A two-dimensional donor in a disc with a magnetic field, a flux line and a Neumann wall: local-energy bounds

In effective atomic units, H = ½(−i∇ + A)² − 1/r acts in the 2D continuum region r < 4, with ∂ψ/∂r = 0 at r = 4. The vector potential A_φ = 0.05r + 0.25/r describes a uniform field B = 0.1 and a line of 0.25 flux quanta at the centre. States go as e^(imφ). The wave function is regular at r = 0. Bound E, the second level with m = −3, from both sides. Levels are counted within that sector.

Bounds are rounded outwards (lower ones down, upper ones up). Gaps come from the printed numbers.

Here ½(m/r + A_φ)² = 3.78125/r² − 0.1375 + 0.00125r², so the kinetic energy has angular momentum 11/4.

Put r = 4x and write the radial function as r^(11/4) f(x). On 0 < x < 1,
  Hf = [−50x f″ − 325f′ − (400 + 220x − 32x³)f]/(1600x).
The boundary condition is f′(1) = −(11/4)f(1). Any such f with one simple node and a bounded local energy e = Hf/f is the second eigenfunction of H − e, with eigenvalue 0, so E lies between the extremes of e. The node is put at x = 7/9. For e to stay finite, f needs f′(0) = −(16/13)f(0) (the cusp) and f″(7/9) = −(117/14)f′(7/9).

The simplest choice is f = 2840383 − 3495856x − 6845846x² + 12406032x³ − 4965705x⁴ = (7 − 9x)(405769 + 22295x − 949313x² + 551745x³). Then e = (210994380 − 168373800x + 283867x² − 30167615x³ − 7594504x⁴ + 4413960x⁵)/(162307600 + 8918000x − 379725200x² + 220698000x³), which is least at x = 1 and greatest near x = 0.85, so 0.783 ≤ E ≤ 1.531.

Degree 5 allows:
  f = (7 − 9x)(4459 + 245x − 13937x² + 12723x³ − 3186x⁴) = 31213 − 38416x − 99764x² + 214494x³ − 136809x⁴ + 28674x⁵,
  f′ = −38416 − 199528x + 643482x² − 547236x³ + 143370x⁴,
  f″ = −199528 + 1286964x − 1641708x² + 573480x³,
  1600x·Hf = 83322540x − 225122730x² + 197086396x³ − 68963642x⁴ + 15435932x⁵ + 555528x⁶ − 4377888x⁷ + 917568x⁸,
  e = (5951610 − 8428125x + 3241439x² − 758410x³ + 127468x⁴ + 203568x⁵ − 50976x⁶)/(3567200 + 196000x − 11149600x² + 10178400x³ − 2548800x⁴).
Expand both polynomials in x^j(1 − x)^(6 − j):
j | numerator | denominator | ratio
0 | 5951610 | 3567200 | 1.668
1 | 27281535 | 21599200 | 1.263
2 | 50374964 | 43338400 | 1.162
3 | 46958296 | 38884000 | 1.208
4 | 22293772 | 16556800 | 1.347
5 | 4718065 | 3222400 | 1.464
6 | 286574 | 243200 | 1.178
The denominators are positive, so f has no other zero and e is a weighted mean of the ratios. Rows 2 and 0, rounded outwards, prove 1.162 ≤ E ≤ 1.669.

Degree 7 does better:
  f = (7 − 9x)(4459 + 245x − 9915x² − 1241x³ + 15032x⁴ − 10420x⁵ + 2160x⁶) = 31213 − 38416x − 71610x² + 80548x³ + 116393x⁴ − 208228x⁵ + 108900x⁶ − 19440x⁷,
  f′ = −38416 − 143220x + 241644x² + 465572x³ − 1041140x⁴ + 653400x⁵ − 136080x⁶,
  f″ = −143220 + 483288x + 1396716x² − 4164560x³ + 3267000x⁴ − 816480x⁵,
  1600x·Hf = 62207040x − 65603180x² − 236612884x³ + 481091428x⁴ − 320311780x⁵ + 89877696x⁶ − 12457424x⁷ − 2386496x⁸ + 3484800x⁹ − 622080x¹⁰,
  e = (2221680 + 513475x − 7790278x² + 7165765x³ − 2226580x⁴ + 347172x⁵ + 1456x⁶ − 83360x⁷ + 17280x⁸)/(1783600 + 98000x − 3966000x² − 496400x³ + 6012800x⁴ − 4168000x⁵ + 864000x⁶).
Expand both polynomials in x^j(1 − x)^(8 − j):
j | numerator | denominator | ratio
0 | 2221680 | 1783600 | 1.2456
1 | 18286915 | 14366800 | 1.2729
2 | 58011087 | 46660800 | 1.2433
3 | 95621152 | 77647200 | 1.2315
4 | 90237300 | 72322800 | 1.2477
5 | 49678647 | 38910800 | 1.2767
6 | 15476987 | 11981600 | 1.2917
7 | 2509670 | 1952000 | 1.2857
8 | 166610 | 128000 | 1.3016
Rows 3 and 8, rounded outwards, prove 1.2314 ≤ E ≤ 1.3017. Subdivision sharpens that to 1.2456 ≤ E ≤ 1.3017, with e least at x = 0.

The next level in the sector is Δ ≈ 1.86 higher. Polynomials that share a numerical solution's node, near x = 0.7755, are fitted to flatten e about its energy. Checked exactly, they give:
degree | lower | upper | gap/Δ | seconds
6 | 1.238 | 1.295 | 0.031 | 0.01
8 | 1.2613 | 1.2636 | 0.0012 | 0.02
10 | 1.262495 | 1.262559 | 3.4e-5 | 0.03
12 | 1.2625276 | 1.2625289 | 7.0e-7 | 0.05

At E ≈ 1.263 the eigenfunction's series begins 1 − 1.23x − 2.33x² + 2.89x³ + 2.16x⁴ − 2.81x⁵, and f/31213 begins 1 − 1.23x − 2.29x² + 2.58x³ + 3.73x⁴ − 6.67x⁵. The printed f of degree 7 has ⟨r⟩ ≈ 2.428, against 2.431 for the eigenfunction (both uncertified). Its bounds are 0.030 Δ apart, while its mean energy is only 3.4e-5 Δ below E (from unrounded values). With the node held at 7/9, the fit of degree 12 gives only 1.249 ≤ E ≤ 1.304, a gap of 0.030 Δ.

Local-energy bounds on the lowest level at five values of m:
m | lower | upper
1 | −0.1480 | −0.1479
0 | −0.8772 | −0.8771
−1 | −0.4006 | −0.4005
−2 | −0.1765 | −0.1764
−3 | 0.0410 | 0.0411
So E lies above the lowest levels of m = 1, 0, −1, −2 and −3.